Lower bounds from spin-reflection positivity for [4]radialene in the Pariser–Parr–Pople model

The molecule is C₈H₈, with the SMILES C=C1C(=C)C(=C)C1=C. Its eight carbons, numbered in that order, have one π orbital each, and the eight bonds are 1–2–3–4, 5–6, 7–8, 2–7, 3–5 and 5–7. The Hamiltonian is H = −Σ tᵢⱼhᵢⱼ + U Σ nᵢ↑nᵢ↓ + Σ Vᵢⱼ(nᵢ − 1)(nⱼ − 1), where hᵢⱼ = Σσ (c†ᵢσ cⱼσ + h.c.) hops along a bond. The hopping tᵢⱼ is 2.2 eV on 2–3, 2–7, 3–5 and 5–7, and 2.6 eV on the other bonds, with U = 8 eV. The geometry is idealized as flat, with bonds of 1.4 Å, regular rings and radial bonds from the rings. The last sum has each pair of atoms once. At r Å apart, Vᵢⱼ is the screened form U/(2√(1 + 0.6117r²)) rounded to 0.01 eV, which at the shortest distances gives 2.70 eV at 1.40 Å, 2.17 eV at 1.98 Å and 1.77 eV at 2.59 Å.

E(M) is the lowest energy of this finite lattice model with eight π electrons and Sᶻ = M, that is, with total spin at least M. We certify these energies and the spin gap.

Bounds are rounded outwards (lower ones down, upper ones up), unless marked ≈. Differences and percentages come from the printed numbers, and errors marked < are rounded up.

Atoms 1, 3, 6 and 7 form one sublattice, against four in the other, and we start from half the difference, M = 0. Exchange particles and holes for the down spins, with a sign on one sublattice. A state becomes a 70×70 matrix W, indexed by the occupations a of four up electrons and b of four down holes. H acts as L(W) = TW + WT + D∘W, where T is the spinless hopping, ∘ multiplies entries, and D(a, b) = ½Σᵢⱼ Vᵢⱼ(aᵢ − bᵢ)(aⱼ − bⱼ) with Vᵢᵢ = 8 eV. Moving one electron from atom 1 to 2 costs D = 8 − 2.7 = 5.3 eV. The matrix V has no eigenvalue below 4.56 eV, so the cross term −a·Vb is minus a Gram matrix.

Replacing a Hermitian W by |W| can't raise that term and changes no other, so some lowest state has W₀ ⪰ 0 (Lieb). If W ≻ 0 and L(W) ⪰ eW, then E(0) tr(W₀W) = tr(W₀L(W)) ≥ e tr(W₀W). This matrix form of Barta's bound needs only 70×70 factorizations for 4,900 amplitudes. The Hückel levels are ±5.606, ±2.600 (twice) and ±1.206 eV. W = 1 has L(W) = 2T, so the lowest four give e ≈ 2×(−12.012) = −24.024 eV. The best determinant found gives −13.42715 eV and a converged Lanczos vector −15.35827 eV. Errors below are measured from the latter, as shares of the correlation energy between the two, 1.93112 eV.

The matrix exp(−βT) is a projected spin-density-wave state, and multiplying its entries by exp(−gD), a Jastrow factor, keeps it positive (β and g are in 1/eV). With tr W² = 1 and δ = 10⁻⁷ added to the diagonal, the largest e and the Rayleigh quotient bracket E(0) (a dash is below −100):

β | g = 0 | g = 0.02 | g = 0.05 | g = 0.07 | g = 0.1
0.2 | [−17.1, −12.4] | [−17.4, −11.9] | [−18.0, −11.1] | [−18.4, −10.5] | [−19.0, −9.5]
0.4 | [–, −14.2] | [−41, −14.45] | [−15.98, −14.41] | [−16.32, −14.1] | [−17.0, −13.4]
0.5 | [–, −14.1] | [−62, −14.63] | [−19.0, −14.88] | [−15.93, −14.80] | [−16.6, −14.3]
1 | [–, −13.4] | [–, −14.2] | [−41, −14.96] | [−27, −15.19] | [−20.0, −15.15]
2 | [–, −13.1] | [–, −13.9] | [−80, −14.79] | [−91, −15.08] | [–, −15.11]
5 | [–, −13.1] | [–, −13.9] | [–, −14.78] | [–, −15.07] | [–, −15.11]

The best lower bound here, at β = 0.5 and g = 0.07, errs by 30%, and the best upper bound, at β = 1 and g = 0.07, by 8.7%. The latter state's own lower bound is worse than that of W = 1. Lanczos vectors grown from W = 1 needn't be positive, so δ is tuned for their lower bounds.

steps | least eigenvalue of W | δ | E(0) ≥ | error | E(0) ≤ | error
4 | −0.04 | 0.1 | −17.40 | 106% | −13.159 | 114%
8 | −0.01 | 0.1 | −16.23 | 45% | −15.314 | 2.3%
12 | 4×10⁻⁵ | 0.003 | −15.55 | 9.9% | −15.35812 | 0.0078%
16 | 3×10⁻⁴ | 3×10⁻⁴ | −15.374 | 0.81% | −15.35827 | <0.0006%

After 43 Lanczos steps, W's eigenvalues begin 0.895, 0.265, 0.197, 0.197 and 0.171. With δ = 10⁻⁷ it proves −15.35828 ≤ E(0) ≤ −15.35827 eV, in 0.04 s. Other sectors go the same way.

M | size of W | free electrons | E(M) ≥ | E(M) ≤ | E(M) − E(M − 1)
0 | 70 | −24.024 | −15.3583 | −15.3582 | –
1 | 56 | −21.612 | −13.5680 | −13.5679 | [1.7902, 1.7904]
2 | 28 | −16.412 | −10.6142 | −10.6141 | [2.9537, 2.9539]
3 | 8 | −11.212 | −7.1722 | −7.1721 | [3.4419, 3.4421]
4 | 1 | 0.000 | 0.0000 | 0.0000 | [7.1721, 7.1722]

So the ground state is a singlet, and the lowest state of higher spin is 1.7902 to 1.7904 eV above it, against 2.412 eV for free electrons.